As–H stretches of iodoarsine with 2 quanta

In iodoarsine (SMILES [AsH2]I), take 2 As–H bonds that share their As atom, and no other motion. With Δrᵢ a bond's extension and Morse parameters a = 1.54 Å⁻¹, let xᵢ = aᵢΔrᵢ ∈ ℝ, pᵢ = −i∂/∂xᵢ and yᵢ = 1 − exp(−xᵢ). Masses, angles and B3LYP/def2-TZVPP force constants, rounded, give in cm⁻¹

H = 40.2(p₁² + p₂²) − 0.02p₁p₂ + 29300(y₁² + y₂²) − 260y₁y₂.

With eigenvalues E₀ ≤ E₁ ≤ … counted by multiplicity, enclose the cluster E₃ to E₅, in which the bonds share 2 quanta. All claims are about this model, not about experiment.

Bounds, including derived ones and the highest Ritz value, are rounded outwards (lower ones down, upper ones up), and the fraction paid for each cross term is rounded up. Percentages come from the printed numbers.

Uncoupled, the Morse levels are 2170.585(v + ½) − 40.2(v + ½)². In products of those states the cluster's diagonal energies are 6250.0 for |20⟩, |02⟩; 6330.1 for |11⟩. Moving one quantum gives elements such as ⟨20|H|11⟩ = −6.6; for harmonic bonds 1 and 2 with a single quantum it would be −0.01·27.00 − 130/27.00 = −5.1, where 27.00 is √(29300/40.2). The eigenvalues of this block are the usual local-mode estimate, and are not bounds.

To count levels, pay for each cross term out of its two squares (2|ab| ≤ a² + b²). That leaves 0.999 of the pᵢ² terms and 0.995 of the yᵢ² terms, so H is at least a sum of Morse oscillators with levels 2164.069(v + ½) − 40.1598(v + ½)². It gives E₃ ≥ 6231.1, which is 17.6 too low. But it has just 6 states with at most 2 quanta, and the lowest of the others, |03⟩, proves E₆ ≥ 8154.2.

That is 1823 above the highest Ritz value in those 6 products, 6331.14, so Temple's inequality, with that Ritz vector's variance, gives E₅ ≥ 6331.07. For the other levels it would divide by spacings inside the cluster. Lehmann's method needs only the outer gap: if (H − λ)(H − 8154.2) is negative on a j-dimensional space, then E_(6−j) > λ. The table gives the distance between Lehmann's and Ritz's bounds before rounding (but with their floating-point margins), for three levels and for the widest in the cluster, which is also given relative to the cluster's spread of 82.4.

quanta in the basis | functions | E₀ | E₃ | E₅ | widest | widest/spread | time
≤ 2 | 6 | 0.00024 | 0.034 | 0.052 | 0.052 | 0.063% | 30 ms
≤ 4 | 15 | 1.7×10⁻⁶ | 0.0037 | 0.0041 | 0.0041 | 0.0050% | 30 ms
≤ 6 | 28 | 3.7×10⁻⁸ | 6.4×10⁻⁵ | 4.9×10⁻⁵ | 6.4×10⁻⁵ | 7.8×10⁻⁵% | 30 ms
≤ 8 | 45 | 2.2×10⁻⁸ | 1.5×10⁻⁶ | 9.7×10⁻⁷ | 1.5×10⁻⁶ | 1.8×10⁻⁶% | 40 ms

The best enclosures are 2150.39095 ≤ E₀ ≤ 2150.39096 and the following. The last column is the Ritz state's weight on products with all quanta in one bond, uncertified.

level | enclosure | block's eigenvalue | which is | weight
E₃ | [6248.74589, 6248.74590] | 6248.7626 | too high | 0.99
E₄ | [6250.16644, 6250.16645] | 6250.1871 | too high | 1.00
E₅ | [6331.10280, 6331.10282] | 6331.1224 | too high | 0.01

The same calculation encloses the lower clusters. The lowest 2 levels of a cluster span [9.6051, 9.6052] with 1 quantum and [1.4205, 1.4206] with 2. So for these As–H bonds the span provably shrinks from 1 to 2 quanta.

Gaps and ratios use the printed bounds unless stated. Intermediate decimals and uncertified values are each rounded from full precision.